Quantum Max Cut on a graph with 9 vertices and 13 edges

On 9 qubits, hᵢⱼ = (1 − SWAPᵢⱼ)/2 projects on a singlet. Bound the top eigenvalue λ of Σ hᵢⱼ over the 13 edges 1–2, 1–3, 2–3, 3–4, 3–8, 4–5, 4–6, 5–6, 5–9, 6–7, 7–8, 7–9, 8–9.

Bounds are rounded outwards (lower ones down, upper ones up). Percentages come from the printed bounds, and the share of λ that the matching achieves is rounded down.

Any state's score bounds λ from below. A maximum cut, {1,2,4,6,8,9} | {3,5,7}, misses 1–2, 4–6, 8–9, and scores 10/2 as a product state. Singlets on the matching 1–3, 4–6, 5–9, 7–8 leave 1/4 on the other edges, and score 4 + 9/4 = 6.25.

From above, a star of d edges has Σh ≤ (d+1)/2, so the positive parts of 2⟨h⟩ − 1 form a fractional matching. Its dual, yᵢ + yⱼ ≥ 1 with y = 1/2 on every vertex, gives λ ≤ (13 + 4.5)/2 = 8.75.

Squares of Hermitian operators are nonnegative, and expand by h² = h and {hᵢⱼ, hᵢₖ} = (hᵢⱼ + hᵢₖ − hⱼₖ)/2. Images are under the 8 symmetries generated by (5 6)(7 9), (4 8)(5 7)(6 9) and (1 2).
  (3 − 2(h₃₄ + h₃₈))² = 9 − 6(h₃₄ + h₃₈) − 2h₄₈, weight 7
  (4 − 2h₄₅ − h₅₆ − 3h₅₉)² = 16 − 8h₄₅ − 4.5h₅₆ − 10.5h₅₉ − h₄₆ − 3h₄₉ − 1.5h₆₉, weight 2, 4 images
  (3 − 2(h₁₂ + h₁₃ + h₂₃))² = 9 − 6(h₁₂ + h₁₃ + h₂₃), weight 7
  (3 − 2(h₄₅ + h₄₆ + h₅₆))² = 9 − 6(h₄₅ + h₄₆ + h₅₆), weight 4, 2 images
The weighted sum is ≥ 0, with constant 7×9 + 4×2×16 + 7×9 + 2×4×9 = 326. Dropping non-edges, each coefficient of −h should reach 42:
  1–2: 7×6 = 42
  1–3, 2–3: 7×6 = 42
  3–4, 3–8: 7×6 = 42
  4–5, 4–6, 7–8, 8–9: 2×8 + 2×1 + 4×6 = 42
  5–6, 7–9: 2×2×4.5 + 4×6 = 42
  5–9, 6–7: 2×2×10.5 = 42
So λ ≤ 326/42 < 7.7620.

Diagonalization certifies 7.06532 ≤ λ ≤ 7.06533. Measured from the lower end, the stars are 24% off and these squares 9.9%. At level k of a hierarchy, a semidefinite program finds the best sum of squares of degree-k polynomials in Paulis or swaps:
  Pauli level 1 (12 moments): λ ≤ 9.2501, 31% off
  swap level 1 (91 moments): λ ≤ 7.2840, 3.1% off
  Pauli level 2 (91 moments, 0.1 s): λ ≤ 7.1514, 1.2% off
  swap level 1 plus products of two edges (216 moments, 0.2 s): λ ≤ 7.06533, <0.001% off

Uncertified ⟨h⟩ at swap level 1 (in brackets, the top eigenstate), for one edge of each symmetry class: 0.91 (1.00) on 1–2, 0.29 (0.25) on 1–3, 0.70 (0.74) on 3–4, 0.44 (0.29) on 4–5, 0.53 (0.68) on 5–6, 0.78 (0.79) on 5–9. The relaxation puts 7.665 on the 21 pairs within {3…9}, where a total spin ≥ 1/2 allows (7 − 1)(7 + 3)/8 = 7.5. That constraint alone gives 7.2016, closing 38% of the gap.

Total spin 9/2 scores 0. For each lower total spin S, the top eigenvalue, and its bound from swap level 1 with ⟨hS²⟩ = S(S+1)⟨h⟩ imposed:
  S = 7/2, irrep [8,1], dimension 9 − 1 = 8: x/2 ≈ 2.725, where x² − 6x + 3 = 0; bound 2.772
  S = 5/2, irrep [7,2], dimension 36 − 9 = 27: x/2 ≈ 5.110, where x⁴ − 28x³ + 284x² − 1236x + 1948 = 0; bound 5.203
  S = 3/2, irrep [6,3], dimension 84 − 36 = 48: 6.579; bound 6.666
  S = 1/2, irrep [5,4], dimension 126 − 84 = 42: x/2 ≈ 7.065, where x⁴ − 40x³ + 582x² − 3640x + 8216 = 0; bound 7.260
Only S = 1/2 has a bound reaching λ.

By the printed squares alone, the matching achieves 6.25/7.7620 ≥ 80.5% of λ.